Local energies for two electrons on a square with a triangular roof

The bonds ⟨ij⟩ are 1–2, 1–4, 1–5, 2–3, 2–5, 3–4. An up and a down electron hop with amplitude −t, and have energy U on the same site and V on bonded sites. Enclose the lowest eigenvalue E₀ for
  (a) t = 3; U = −4; V = 0
  (b) t = 1; U = 2; V = −4
  (c) t = 3 on 1–2, 3–4 and 1 elsewhere; U = −8; V = −2

Bounds are rounded outwards (lower ones down, upper ones up). Percentages come from the rounded numbers as printed.

(a) Let ψ depend on the particles' sites, in the order named. No off-diagonal element is positive, so by Perron–Frobenius some ground state is nonnegative and has every symmetry. Up to the site permutation (1 2)(3 4), and exchanging the electrons, the amplitudes (with their weights) are ψ₁ on [1,1] (2), ψ₂ on [1,2] (2), ψ₃ on [1,3] (4), ψ₄ on [1,4] (4), ψ₅ on [1,5] (4), ψ₆ on [3,3] (2), ψ₇ on [3,4] (2), ψ₈ on [3,5] (4), ψ₉ on [5,5] (1). The weight w counts the configurations that share an amplitude. H is symmetric for the squared norm Σ wψ², and ⟨H⟩ = Σ wψ(Hψ)/Σ wψ². On the amplitudes, H acts as
  (Hψ)₁ = −4ψ₁ − 6ψ₂ − 6ψ₄ − 6ψ₅
  (Hψ)₂ = −6ψ₁ − 6ψ₃ − 6ψ₅
  (Hψ)₃ = −3ψ₂ − 6ψ₄ − 3ψ₇ − 3ψ₈
  (Hψ)₄ = −3ψ₁ − 6ψ₃ − 3ψ₆ − 3ψ₈
  (Hψ)₅ = −3ψ₁ − 3ψ₂ − 3ψ₅ − 3ψ₈ − 3ψ₉
  (Hψ)₆ = −6ψ₄ − 4ψ₆ − 6ψ₇
  (Hψ)₇ = −6ψ₃ − 6ψ₆
  (Hψ)₈ = −3ψ₃ − 3ψ₄ − 3ψ₅ − 3ψ₈
  (Hψ)₉ = −12ψ₅ − 4ψ₉
The row sums are −22, −18, −15, −15, −15, −16, −12, −12, −16, so E₀ ≥ −22 (Gershgorin).

For any positive ψ, the lowest level is a weighted average of the entry-by-entry ratios Hψ/ψ, as the overlap of ψ with that nonnegative ground state shows. So the least ratio is a lower bound (Barta), while ⟨H⟩ is an upper bound. ψ = (5, 4, 3, 3, 3, 3, 3, 2, 3) gives Hψ = (−80, −66, −45, −48, −51, −48, −36, −33, −48), with ratios −16, −16.5, −15, −16, −17, −16, −12, −16.5, −16. The least gives E₀ ≥ −17, and ⟨H⟩ = (−800 − 528 − 540 − 576 − 612 − 288 − 216 − 264 − 144)/(50 + 32 + 36 + 36 + 36 + 18 + 18 + 16 + 9) = −3968/251 ≤ −15.8087.

ψ = (20, 16, 10, 11, 13, 10, 8, 8, 13) gives Hψ = (−320, −258, −162, −174, −210, −154, −120, −126, −208), with ratios of about −16, −16.125, −16.2, −15.82, −16.15, −15.4, −15, −15.75, −16. The least gives E₀ ≥ −81/5 = −16.2, and ⟨H⟩ = (−12800 − 8256 − 6480 − 7656 − 10920 − 3080 − 1920 − 4032 − 2704)/(800 + 512 + 400 + 484 + 676 + 200 + 128 + 256 + 169) ≤ −15.9580.

Hence −16.2 ≤ E₀ ≤ −15.9580, a gap of 2.0% of the trial energy's depth below the best unsymmetrized configuration (at −4). Numerically (uncertified) E₀ ≈ −15.9679, so the lower bound has 96% of the slack.

(b) Now
  (Hψ)₁ = 2ψ₁ − 2ψ₂ − 2ψ₄ − 2ψ₅
  (Hψ)₂ = −2ψ₁ − 4ψ₂ − 2ψ₃ − 2ψ₅
  (Hψ)₃ = −ψ₂ − 2ψ₄ − ψ₇ − ψ₈
  (Hψ)₄ = −ψ₁ − 2ψ₃ − 4ψ₄ − ψ₆ − ψ₈
  (Hψ)₅ = −ψ₁ − ψ₂ − 5ψ₅ − ψ₈ − ψ₉
  (Hψ)₆ = −2ψ₄ + 2ψ₆ − 2ψ₇
  (Hψ)₇ = −2ψ₃ − 2ψ₆ − 4ψ₇
  (Hψ)₈ = −ψ₃ − ψ₄ − ψ₅ − ψ₈
  (Hψ)₉ = −4ψ₅ + 2ψ₉
The row sums are −4, −10, −5, −9, −9, −2, −8, −4, −2, so E₀ ≥ −10.

ψ = (2, 4, 2, 2, 3, 1, 2, 1, 2) gives Hψ = (−14, −30, −11, −16, −24, −6, −14, −8, −8), with ratios −7, −7.5, −5.5, −8, −8, −6, −7, −8, −4. The least gives E₀ ≥ −8, and ⟨H⟩ = (−56 − 240 − 88 − 128 − 288 − 12 − 56 − 32 − 16)/(8 + 32 + 16 + 16 + 36 + 2 + 8 + 4 + 4) = −458/63 ≤ −7.2698.

ψ = (8, 16, 6, 8, 14, 3, 6, 5, 6) gives Hψ = (−60, −120, −43, −60, −105, −22, −42, −33, −44), with ratios of about −7.5, −7.5, −7.17, −7.5, −7.5, −7.33, −7, −6.6, −7.33. The least gives E₀ ≥ −15/2 = −7.5, and ⟨H⟩ = (−960 − 3840 − 1032 − 1920 − 5880 − 132 − 504 − 660 − 264)/(128 + 512 + 144 + 256 + 784 + 18 + 72 + 100 + 36) = −7596/1025 ≤ −7.4107.

Hence −7.5 ≤ E₀ ≤ −7.4107, a gap of 2.6% of the trial energy's depth below the best unsymmetrized configuration (at −4). Numerically E₀ ≈ −7.4223, so the lower bound has 87% of the slack.

(c) Now
  (Hψ)₁ = −8ψ₁ − 6ψ₂ − 2ψ₄ − 2ψ₅
  (Hψ)₂ = −6ψ₁ − 2ψ₂ − 2ψ₃ − 2ψ₅
  (Hψ)₃ = −ψ₂ − 6ψ₄ − ψ₇ − ψ₈
  (Hψ)₄ = −ψ₁ − 6ψ₃ − 2ψ₄ − ψ₆ − ψ₈
  (Hψ)₅ = −ψ₁ − ψ₂ − 5ψ₅ − ψ₈ − ψ₉
  (Hψ)₆ = −2ψ₄ − 8ψ₆ − 6ψ₇
  (Hψ)₇ = −2ψ₃ − 6ψ₆ − 2ψ₇
  (Hψ)₈ = −ψ₃ − ψ₄ − ψ₅ − 3ψ₈
  (Hψ)₉ = −4ψ₅ − 8ψ₉
The row sums are −18, −12, −9, −11, −9, −16, −10, −6, −12, so E₀ ≥ −18.

ψ = (6, 4, 2, 2, 2, 3, 2, 1, 2) gives Hψ = (−80, −52, −19, −26, −23, −40, −26, −9, −24), with ratios of about −13.33, −13, −9.5, −13, −11.5, −13.33, −13, −9, −12. The least gives E₀ ≥ −40/3 ≥ −13.3334, and ⟨H⟩ = (−960 − 416 − 152 − 208 − 184 − 240 − 104 − 36 − 48)/(72 + 32 + 16 + 16 + 16 + 18 + 8 + 4 + 4) = −1174/93 ≤ −12.6236.

ψ = (20, 13, 5, 6, 5, 11, 7, 2, 4) gives Hψ = (−260, −166, −58, −75, −64, −142, −90, −22, −52), with ratios of about −13, −12.77, −11.6, −12.5, −12.8, −12.91, −12.86, −11, −13. The least gives E₀ ≥ −13, and ⟨H⟩ = (−10400 − 4316 − 1160 − 1800 − 1280 − 3124 − 1260 − 176 − 208)/(800 + 338 + 100 + 144 + 100 + 242 + 98 + 16 + 16) = −1318/103 ≤ −12.7961.

Hence −13 ≤ E₀ ≤ −12.7961, a gap of 4.3% of the trial energy's depth below the best unsymmetrized configuration (at −8). Numerically E₀ ≈ −12.8166, so the lower bound has 90% of the slack.